Proving the ground-state spin of a triangular prism as the repulsion varies

The six sites have one orbital each, and the nine bonds are 1–2–3, 4–5–6, 1–3, 1–4, 2–5, 3–6 and 4–6. The Hamiltonian is H = −t Σ hᵢⱼ + U Σ nᵢ↑nᵢ↓, where hᵢⱼ = Σσ (c†ᵢσ cⱼσ + h.c.) hops along a bond. Here t = 1, so energies are in units of t.

E(S) is the finite model's lowest energy with six electrons and total spin S. Which spin is lowest at each point of 3 ≤ U ≤ 8?

Lower bounds are rounded down, intervals where the spin is proved are rounded inwards, and those that contain a crossing outwards. Percentages come from the printed intervals.

The one-electron levels are −3, −1, 0 (twice) and 2 (twice), so six free electrons leave an open shell, with two in the two orbitals at 0. Values on a grid prove nothing in between, but each E is a minimum of functions linear in U, and so is concave. It therefore lies above the chord through any two lower bounds, between their points, and below the straight line ⟨H(U)⟩ of any one trial state, whose slope is that state's number of doubly occupied sites. The lower bounds below come from verified Cholesky factorizations (the numbers of multiplets are 175 for S = 0 and 189 for S = 1; 0.3 s in all), and the lines from the lowest state at each point, rounded upwards.

U | E(0) ≥ | line above E(0) | E(1) ≥ | line above E(1) | other spins ≥
3 | −4.4294 | −7.0673 + 0.8794U | −4.6044 | −7.3125 + 0.9028U | −2.8552
4 | −3.7266 | −5.9365 + 0.5525U | −3.7899 | −6.6919 + 0.7256U | −2.3522
4.36 | −3.5374 | −5.7186 + 0.5004U | −3.5401 | −6.4291 + 0.6627U | −2.1994
4.5 | −3.4686 | −5.6377 + 0.4821U | −3.4490 | −6.3235 + 0.6389U | −2.1437
6 | −2.8641 | −4.8865 + 0.3371U | −2.6632 | −5.1949 + 0.422U | −1.6634
8 | −2.3109 | −4.1248 + 0.2268U | −2.0102 | −4.0112 + 0.2502U | −1.2596

The lines above E(0) from U = 6 and 8 meet at U ≈ 6.9057, at a height of −2.5586. The nearest rival chord, under E(1), is at −2.3675 there and clears both ends too, so S = 0 on that whole interval. Between U = 4.36 and 4.5, the chord under E(0) minus the line −6.4291 + 0.6627U above E(1) goes from 0.002328 to −0.02165, which gives S = 1 from 4.36 up to 4.373. Between U = 4.5 and 4.36, the chord under E(1) minus the line −5.6377 + 0.4821U above E(0) goes from 0.01925 to −0.004356, which gives S = 0 from 4.5 down to 4.386. The points were chosen one at a time, each near the middle of a long stretch that was still open. Using every interval's chords and the lines from its two ends, they decide this much:

point added | proved | share of the range left open
3 and 8 | S = 1 on (3, 3.36); S = 0 on (6.98, 8) | 72%
6 | S = 1 on (3, 3.45); S = 0 on (5.36, 8) | 38%
4 | S = 1 on (3, 4.21); S = 0 on (5.12, 8) | 18%
4.5 | S = 1 on (3, 4.33); S = 0 on (4.41, 8) | 1.6%
4.36 | S = 1 on (3, 4.373); S = 0 on (4.382, 8) | 0.18%

The triplet and the singlet cross somewhere in 4.373 ≤ U ≤ 4.382. At U = 4.36 their lines' slopes are 0.6627 and 0.5004, so raising U favours the singlet.